A sum of squares for two coupled anharmonic coordinates

(a) A particle in two dimensions has H = −∇² + V with V = x⁴/2 + 2x²y² + y⁴/4 − xy² + 2x² + y²/2 (ħ²/2m = 1). E₀ is its lowest energy. Enclose E₀ between a sum of squares and a Gaussian.
(b) As in (a), with V = x⁴/2 + 2x²y² + y⁴/4 − xy² + 2x² + 2y².
(c) As in (a), with V = x⁴/2 + 2x²y² + y⁴/4 − xy² + 2x² + 9y².

Bounds are rounded outwards (lower ones down, upper ones up). Gaps and percentages come from the rounded numbers as printed.

(a) For any real vector field W, H = ΣAᵢ†Aᵢ + U with Aᵢ = ∂ᵢ + Wᵢ and U = V + div W − |W|². So E₀ ≥ min U.

W = (x, y) has div W = 2 and |W|² = x² + y², so
  U = x⁴/2 + 2x²y² + y⁴/4 − xy² + x² − y²/2 + 2
    = x⁴/2 + (1/4)(y² − x − 11/10)² + 2(xy − y/8)² + (3/4)(x − 11/30)² + 3y²/160 + 479/300
and E₀ ≥ 479/300 > 1.596.

W = (8x/5, 9y/10) has div W = 5/2 and |W|² = 64x²/25 + 81y²/100, so
  U = x⁴/2 + 2x²y² + y⁴/4 − xy² − 14x²/25 − 31y²/100 + 5/2
    = (1/2)(x² + 3y²/5 − 16/25)² + (7/100)(y² − 9/10)² + (7/5)(xy − 5y/14)² + 2x²/25 + 3y²/140 + 4477/2000
and E₀ ≥ 4477/2000 > 2.238.

W = (8x/5 − y²/5, 9y/10) has div W = 5/2 and |W|² = y⁴/25 − 16xy²/25 + 64x²/25 + 81y²/100, so
  U = x⁴/2 + 2x²y² + 21y⁴/100 − 9xy²/25 − 14x²/25 − 31y²/100 + 5/2
    = (1/2)(x² + 3y²/5 − 3/5)² + (3/100)(y² + 1/6)² + (7/5)(xy − 9y/70)² + x²/25 + 59y²/3500 + 2783/1200
and E₀ ≥ 2783/1200 > 2.319.

Upper bound. Let ψ² be Gaussian with variances (α, β) and mean (x₀, 0), so that its kinetic energy is 1/(4α) + 1/(4β). Here ⟨V⟩ = x₀⁴/2 + 3x₀²α + 3α²/2 + 2x₀²β + 2αβ + 3β²/4 − x₀β + 2x₀² + 2α + β/2. With α = 1/4, β = 1/3 and x₀ = 1/20, E₀ ≤ (1 + 3/4) + (30601/320000 + 101/600 + 1/12 − 1/60 + 101/200 + 1/6) < 2.753.

So 2.319 ≤ E₀ ≤ 2.753, a gap of 16% of the zero-point energy. Numerically (uncertified) E₀ ≈ 2.7046. On the same scale the lower bounds 1.596, 2.238 and 2.319 miss it by 41%, 17% and 14%, and the upper by 1.8%.

(b) W = (3x/2, 3y/2) has div W = 3 and |W|² = 9x²/4 + 9y²/4, so
  U = x⁴/2 + 2x²y² + y⁴/4 − xy² − x²/4 − y²/4 + 3
    = (1/2)(x² + y²/2 − 5/12)² + (1/8)(y² − 5/6)² + (3/2)(xy − y/3)² + x²/6 + 407/144
and E₀ ≥ 407/144 > 2.826.

W = (13x/8, 3y/2) has div W = 25/8 and |W|² = 169x²/64 + 9y²/4, so
  U = x⁴/2 + 2x²y² + y⁴/4 − xy² − 41x²/64 − y²/4 + 25/8
    = (1/2)(x² + 5y²/8 − 41/64)² + (7/128)(y² − 19/56)² + (11/8)(xy − 4y/11)² + y²/176 + 5221/1792
and E₀ ≥ 5221/1792 > 2.913.

W = (19x/12 − y²/4, 3y/2) has div W = 37/12 and |W|² = y⁴/16 − 19xy²/24 + 361x²/144 + 9y²/4, so
  U = x⁴/2 + 2x²y² + 3y⁴/16 − 5xy²/24 − 73x²/144 − y²/4 + 37/12
    = (1/2)(x² + y²/2 − 73/144)² + (1/16)(y² − 5/36)² + (3/2)(xy − 5y/72)² + 47y²/3456 + 40831/13824
and E₀ ≥ 40831/13824 > 2.953.

Upper bound. Here ⟨V⟩ = x₀⁴/2 + 3x₀²α + 3α²/2 + 2x₀²β + 2αβ + 3β²/4 − x₀β + 2x₀² + 2α + 2β. With α = 1/4, β = 1/3 and x₀ = 1/20, E₀ ≤ (1 + 3/4) + (30601/320000 + 101/600 + 1/12 − 1/60 + 101/200 + 2/3) < 3.253.

So 2.953 ≤ E₀ ≤ 3.253, a gap of 9.3% of the zero-point energy. Numerically (uncertified) E₀ ≈ 3.2199. On the same scale the lower bounds 2.826, 2.913 and 2.953 miss it by 12%, 9.5% and 8.3%, and the upper by 1.0%.

(c) W = (3x/2, 3y/2) has div W = 3 and |W|² = 9x²/4 + 9y²/4, so
  U = x⁴/2 + 2x²y² + y⁴/4 − xy² − x²/4 + 27y²/4 + 3
    = (1/2)(x² − 1/4)² + (1/4)(y² − 1/2)² + 2(xy − y/4)² + 55y²/8 + 93/32
and E₀ ≥ 93/32 > 2.906.

W = (38x/25, 3y) has div W = 113/25 and |W|² = 1444x²/625 + 9y², so
  U = x⁴/2 + 2x²y² + y⁴/4 − xy² − 194x²/625 + 113/25
    = (1/2)(x² + 7y²/10 − 194/625)² + (1/200)(y² + 216/125)² + (13/10)(xy − 5y/13)² + y²/130 + 69639/15625
and E₀ ≥ 69639/15625 > 4.456.

Upper bound. Here ⟨V⟩ = x₀⁴/2 + 3x₀²α + 3α²/2 + 2x₀²β + 2αβ + 3β²/4 − x₀β + 2x₀² + 2α + 9β. With α = 1/4, β = 1/6 and x₀ = 1/30, E₀ ≤ (1 + 3/2) + (76613/810000 + 113/1350 + 1/48 − 1/180 + 113/225 + 3/2) < 4.696.

So 4.456 ≤ E₀ ≤ 4.696, a gap of 5.1% of the zero-point energy. Numerically (uncertified) E₀ ≈ 4.6753. On the same scale the lower bounds 2.906 and 4.456 miss it by 38% and 4.7%, and the upper by 0.44%.